A spin glass with unequal bonds on the square lattice, repeating every 24 sites

The infinite square lattice consists of the integer points (x, y), with metric R² = x² + y². Spins σ = ±1 have H = −Σ J σσ′, with bonds on the pairs at R² = 1. The couplings have periods (6,0) and (0,4). Counting x from 0 along each row, the rows y = 0 to 3 of a cell are abcdef, ghijkl, mnopqr, stuvwx. Two letters name a bond, which may cross into the next cell. Unless listed, J = 1.

Sample 1: J = −1 on ab, bc, bh; J = −2 on gm, pq; J = 2 on as, ci, gh, hn, jk, mr, no, rx, st; J = −3 on de, dv; J = 3 on bt, ew, hi, ij, jp, kl, kq, uv, wx.
Sample 2: J = −1 on cd, ci, ek, ew, gm, hi, ms, pv, qw, st, wx; J = −2 on af; J = 2 on ag, hn, op, ou, rx, vw; J = −3 on as, gh, io, lr; J = 3 on ab, bc, de, kq, no.
Sample 3: J = −1 on bt, cu, de, dv, ew, fl, gl, ij, jp, ms, nt, pq, qw, rx; J = 2 on bc, cd, gh, hi, lr, mr, pv, qr, tu; J = −3 on kq; J = 3 on ab, bh, ek, io, ou, vw.
Sample 4: J = −1 on ag, as, cd, de, ew, fx, gh, gl, io, kl, kq, mn, ou, pq, qr; J = −2 on dj; J = 2 on af, bh, hi, mr, no, op, sx; J = −3 on cu, dv, lr, nt; J = 3 on ms, rx, wx.

Bound each sample's ground-state energy per cell, E₀, over all configurations of the infinite lattice.

Per cell, E = −S + 2W, where S is the sum of the strengths |J|, and W is that sum over the broken (positive) terms. A loop with a negative product of J is frustrated: it must break a bond. If such loops are weighted so that those through each term add to at most its strength, their total weight is at most W. Those tried here repeat no letter, and loops must close in the infinite lattice.

Sample 1 has S = 81. Its shortest candidates have 4 terms (abts, bcut, cdvu, dekj, ghnm, glrm, jkqp, pqwv), and the best weights give W ≥ 7. Breaking ab, cu, gl, jk, mn, pv in every cell would pay for these, but gives aghbts no break. Allowing up to 6, 8 terms (30, 110 candidates) gives 17/2, 9.
The certificate puts weight 1 on abts, bcut, dekj, ghnm, glrm, aghbts, pqrxwv, cdeflkji, dewqpouv. So E₀ ≥ −81 + 2·9 = −63.
Setting σ = +1 only on d breaks ab, bc, bh, cd, dj, gm, pq, so W = 9 and E₀ = −63. The shortest loops proved 78% of W. A ground state can break terms with spare strength only at zero density, and here these are af, ci, dv, ew, fx, hi, hn, ij, io, jp, kl, kq, mr, ms, no, nt, rx, sx, uv, wx.

Sample 2 has S = 73. Its shortest candidates have 4 terms (abhg, aflg, cdvu, dekj, dewv, eflk, ijpo, klrq, mrxs, opvu), and the best weights give W ≥ 8. Breaking bh, dj, dv, gl, ij, kl, mr, pv in every cell would pay for these, but gives abcihg no break. Allowing up to 6, 8 terms (34, 122 candidates) gives 17/2, 9.
The certificate puts weight 1 on abhg, dekj, dewv, ijpo, klrq, opvu, abcihg, afxrms, glrxstnm. So E₀ ≥ −73 + 2·9 = −55.
Setting σ = −1 only on a, b, c, h, m, n, o, r, t, u, v, w breaks ag, dv, ek, op, qr, rx, so W = 9 and E₀ = −55. The shortest loops proved 89% of W. Strength is spare on ab, af, as, bc, bt, cd, cu, de, ef, fl, gh, hn, io, kq, lr, no, ou, pq, qw, tu, vw, wx.

Sample 3 has S = 71. Its shortest candidates have 4 terms (abts, cdji, dekj, dewv, eflk, efxw, glrm, jkqp, klrq, nout), and the best weights give W ≥ 7. Breaking as, dj, ew, gl, jp, kl, no in every cell would pay for these, but gives abtsxf no break. Allowing up to 6, 8 terms (32, 134 candidates) gives 15/2, 8.
The certificate puts weight 1 on abts, cdji, dewv, jkqp, klrq, nout, ghnmrl, afekqrmg. So E₀ ≥ −71 + 2·8 = −55.
Setting σ = +1 only on f, j, q, r, s, and reversing all spins with each step of (6,0) or (0,4), breaks de, dj, ef, jk, lr, nt, st, so W = 8 and E₀ = −55. The shortest loops proved 88% of W. Strength is spare on ab, bc, bh, cd, cu, ek, fl, fx, gh, hi, io, ms, op, ou, pv, qw, rx, sx, tu, uv, vw, wx.

Sample 4 has S = 70. Its shortest candidates have 4 terms (abts, bcut, cdvu, dewv, eflk, hion, ijpo, opvu, pqwv, qrxw), and the best weights give W ≥ 6.
The certificate puts weight 1 on bcut, dewv, eflk, ijpo, opvu, qrxw. So E₀ ≥ −70 + 2·6 = −58.
Setting σ = +1 only on d, g, m, q, r, s, t, u, w, x breaks bt, io, kl, qr, uv, vw, so W = 6 and E₀ = −58.

All this took 3 s.